A donor with three different masses

The masses along x, y and z are 1, 1.25 and 5/3. In effective atomic units H = ½p_x² + 0.4p_y² + 0.3p_z² − 1/r. Enclose E, the second level with even parity under x → −x, odd parity under y → −y and odd parity under z → −z, in the 3D continuum.

Bounds are rounded outwards (lower ones down, upper ones up). Gaps and percentages come from the printed numbers.

Lowering every inverse mass to 0.6 leaves a Coulomb level with n = 4, so E ≥ −1/(2·0.6·4²) ≥ −0.05209.

To prove E ≥ ε, show that H − ε has at most one negative eigenvalue. For a share t of the kinetic energy, write H − ε = [t(p² + λ²)/2 − 1/r] + W. The bracket is diagonal in the Sturmians, which are Coulomb functions with the common exponent λ and ⟨1/r⟩ = 1. Its entries are tλn − 1, with n = radial nodes + ℓ + 1, so only the first few are negative. W is a sum of squares ‖Xψ‖². Projecting each Xψ on a few Sturmians can only lower it, and leaves a finite matrix (Bazley–Fox).

Take t = 0.6, λ = 0.39 and ε = −0.04564, so that W = 0.2p_x² + 0.1p_y² + 0.00001. Drop the last term, which is positive. Let c₁ to c₈ be ψ's coefficients on (nℓ, abs(m)) = (3d, 1), (4d, 1), (5d, 1), (5g, 3), (5g, 1), (6d, 1), (6g, 3), (6g, 1). The bracket is nonnegative on all others, and on these it gives
  −0.298c₁² − 0.064c₂² + 0.17c₃² + 0.17c₄² + 0.17c₅² + 0.404c₆² + 0.404c₇² + 0.404c₈².
Projected on n ≤ 5, the term in p_x² adds
  0.03250(c₁ + (2√6/15)c₂ − (√21/21)c₃ − √2 c₄ + (√14/7)c₅ − (√14/35)c₆ − (√5/5)c₇ + (√35/35)c₈)²
  + 0.03120(c₂ − (√21/14)c₆ − (√30/4)c₇ + (√210/28)c₈)².
The term in p_y² adds
  0.04940(c₁ + (17√6/114)c₂ − 0.1149c₃ + (25√2/76)c₄ + 0.5275c₅ − (2√14/133)c₆ + (5√5/76)c₇ + 0.1668c₈)²
  + 0.05234(c₂ + (9√14/119)c₃ − (√3/102)c₄ − (√21/238)c₅ − (4√21/119)c₆ + (5√30/68)c₇ + 0.4567c₈)²
  + 0.03539(c₃ − (√42/108)c₄ − (√6/36)c₅ + (√6/4)c₆ − (√105/54)c₇ − (√15/18)c₈)²
  + 0.02167(c₄ + (√10/10)c₇)²
  + 0.02167(c₅ + (√10/10)c₈)²
  + 0.01950(c₆)²
  + 0.01950(c₇)²
  + 0.01950(c₈)².
The sum has the diagonal −0.216, 0.0296, 0.212, 0.268, 0.215, 0.442, 0.501, 0.449. Eliminating c₈ down to c₁ gives the pivots 0.449, 0.501, 0.441, 0.214, 0.265, 0.210, 0.022, −0.255. With only one negative pivot, E ≥ −0.04564.

Now every square is projected on n ≤ N + 1 and ℓ ≤ max ℓ + 1. The upper bound is Rayleigh–Ritz's on n ≤ N, with its own λ, and both are checked in interval arithmetic.
N | max ℓ | functions | λ | t | lower | upper | gap/binding | seconds, given λ
4 | 3 | 2 | 0.4 | 0.54 | −0.0438 | −0.04194 | 0.044 | 0.02
5 | 4 | 5 | 0.4 | 0.54 | −0.04321 | −0.04215 | 0.025 | 0.03
7 | 6 | 14 | 0.4 | 0.53 | −0.042746 | −0.042666 | 0.0019 | 0.03
9 | 8 | 30 | 0.5 | 0.34 | −0.0426935 | −0.0426843 | 2.2e-4 | 0.03
12 | 11 | 70 | 0.6 | 0.23 | −0.04268670 | −0.042686318 | 8.9e-6 | 0.04
16 | 12 | 154 | 0.6 | 0.23 | −0.042686409 | −0.0426863495 | 1.4e-6 | 0.07
22 | 14 | 336 | 0.8 | 0.13 | −0.0426863520 | −0.0426863505 | 3.5e-8 | 0.2
The binding energy obeys 0.0426863505 ≤ −E ≤ 0.0426863520, and relative gaps use its lower end. The earlier lower bounds fall short of the best upper one by 22% (heaviest mass) and 6.9% (the worked projection).

At N = 9 and ε = −0.0426935, W = 0.33p_x² + 0.23p_y² + 0.13p_z² + 0.0001935. Without the term in p_x², the bound is −0.0498; without p_y², the bound is −0.062; without p_z², the bound is −0.054.

Keeping only the lowest angular momenta, at N = 9 and the same λ, with t searched afresh:
max ℓ | its weight in ψ at N = 22 (uncertified) | lower | upper
2 | 0.9876 | −0.0441 | −0.04206
4 | 0.0122 | −0.042707 | −0.042668
6 | 1.9e-4 | −0.0426936 | −0.0426842

The best Ritz function's moments (uncertified) are ⟨1/r⟩ ≈ 0.0854, ⟨x²⟩ ≈ 41.9, ⟨y²⟩ ≈ 117, ⟨z²⟩ ≈ 110, ⟨p_x²⟩ ≈ 0.0129, ⟨p_y²⟩ ≈ 0.0461 and ⟨p_z²⟩ ≈ 0.0592.

Other levels, bounded the same way:
sector | level | lower | upper | level − E ≥ | ≤
even in x, even in y, even in z | 1 | −0.634746 | −0.634688 | −0.592060 | −0.592001
even in x, even in y, odd in z | 1 | −0.176213 | −0.176195 | −0.133527 | −0.133508
even in x, odd in y, even in z | 1 | −0.157549 | −0.157539 | −0.114863 | −0.114852
even in x, odd in y, odd in z | 1 | −0.075579 | −0.075577 | −0.032893 | −0.032890

Varying the mass along z:
mass along z | binding at least | at most
0.5 | 0.025143 | 0.025145
7/6 | 0.036718 | 0.036719
5/3 | 0.042686 | 0.042687
7/3 | 0.049011 | 0.049012